Quantum free energy of scalar vibrations on the Shastry–Sutherland lattice at T = 1/4

The infinite Shastry–Sutherland lattice has sites A, B, C and D in each cell (r₁,r₂). The bonds are A–B, A–B(−1,0), A–C, A–C(0,−1), A–D(−1,−1), B–C, B–D, B–D(0,−1), C–D, C–D(−1,0) and their translates, where a bare letter means cell 0. Each site has one displacement u, with mass 4 on A and 1 on B, C, D. Bonds have energy ½κ(u − u′)², with κ = 1 on every bond. With ħ and Boltzmann's constant 1, bound W, the excess of the quantum over the classical free energy per mode.

Bounds are rounded outwards (lower ones down, upper ones up), and the gaps between them come from the printed numbers.

W is the mean of g = T ln(sinh y/y), y = 2√x, over the eigenvalues x = ω² of D, the matrix of force constants with each row divided by the mass of its site. As a sum of T ln(1 + x/ν²) over Matsubara frequencies ν, g(x) has derivatives of alternating sign. The absolute entries of D map the site weights (1, 4, 4, 5) to (13/2, 36, 36, 42), at most 9 times as much, so x ≤ 9.

Site A has five springs to mass 1, so Dᵢᵢ = 5/4 and (D²)ᵢᵢ = (5/4)² + 5×1/4 = 45/16.
Each of the two sites B and C has two springs to mass 4 and three springs to mass 1, so Dᵢᵢ = 5 and (D²)ᵢᵢ = 5² + 2×1/4 + 3×1 = 57/2.
Site D has one spring to mass 4 and four springs to mass 1, so Dᵢᵢ = 5 and (D²)ᵢᵢ = 5² + 1/4 + 4×1 = 117/4.

For k = 0, 1, …, the moments mₖ = ⟨xᵏ⟩ begin 1, 65/16, 1425/64, 34553/256, 880545/1024, 23130825/4096. The means of (9 − x)xᵏ begin 79/16, 915/64, 16747/256, 363363/1024, 8568795/4096.

A Gauss, Radau or Lobatto rule replaces the spectrum by a few weighted nodes with the same moments up to order K, fixing none, one or both ends of x's range as nodes. The others are the roots of a polynomial that is orthogonal under the weight which vanishes at those ends. The rule integrates a Hermite interpolant of g, whose remainder has one sign, so rules with a node at 0 give lower bounds and the others upper bounds.
K = 1: Lobatto gives (79/144) g(0) + (65/144) g(9), so W ≥ 0.396.
   Gauss gives g(65/16), so W ≤ 0.486.
K = 2: Radau gives (59/228) g(0) + (169/228) g(285/52), so W ≥ 0.453.
   Radau gives 0.8088 g(915/316) + 0.1912 g(9) ≈ 0.3001 + 0.1680, so W ≤ 0.469.
K = 3: Lobatto gives 0.20144 g(0) + 0.70622 g(4.576) + 0.092341 g(9) ≈ 0 + 0.3763 + 0.0811, so W ≥ 0.4574.
   Gauss, from the roots of 5900x² − 45587x + 53830, gives 0.45865 g(1.4547) + 0.54135 g(6.2719) ≈ 0.09522 + 0.36600, so W ≤ 0.4613.
K = 4: Radau, from the roots of 107660x² − 999675x + 1902088, gives 0.1251 g(0) + 0.437241 g(2.67107) + 0.437620 g(6.61442) ≈ 0 + 0.151908 + 0.307729, so W ≥ 0.45963.
   Radau, from the roots of 485788x² − 3345543x + 3250946, gives 0.39133586 g(1.1707498) + 0.57054922 g(5.7160877) + 0.038114916 g(9) ≈ 0.06707753 + 0.35996824 + 0.03349431, so W ≤ 0.46055.
K = 5: Lobatto, from the roots of x² − 8.43604x + 13.7808, gives 0.10362 g(0) + 0.39067 g(2.2153) + 0.48731 g(6.2207) + 0.018404 g(9) ≈ 0 + 0.11624 + 0.32747 + 0.01617, so W ≥ 0.45988.
   Gauss, from the roots of 185776x³ − 2159320x² + 6637875x − 3962438, gives 0.282418 g(0.7829) + 0.375225 g(3.9591) + 0.342357 g(6.8812) ≈ 0.03363 + 0.17869 + 0.24784, so W ≤ 0.46016.

Gaps are relative to the last row's midpoint, W ≈ 0.460, and K = 9 is skipped.
K | W ≥ | W ≤ | gap/W
6 | 0.460044 | 0.460112 | 0.015%
7 | 0.460065 | 0.460088 | 0.0050%
8 | 0.4600803 | 0.4600850 | 0.0010%
10 | 0.46008157 | 0.46008199 | 9.1×10⁻⁵%
These rules and 20 exact moments took 0.09 s. The Wigner–Kirkwood series begins 65/96 − 95/192 + 34553/45360 − 58703/40320 ≈ −0.5119, with growing terms from the second on. Over a range of T, K = 8 gives:
T | W ≥ | W ≤
1 | 0.162205 | 0.162206
1/2 | 0.293002 | 0.293003
1/4 | 0.460080 | 0.460085
1/8 | 0.61736 | 0.61756
1/16 | 0.73728 | 0.73829

Doubling the mass of every B changes the moments to 1, 55/16, 1069/64, 23821/256, 567985/1024, …, and K = 10 then gives 0.40198433 ≤ W′ ≤ 0.40198476. The reduced isotopic partition-function ratio r per B has ln r = 4(W − W′)/T, so 0.929548 ≤ ln r ≤ 0.929563, where Bigeleisen and Mayer's first-order formula gives 1.67.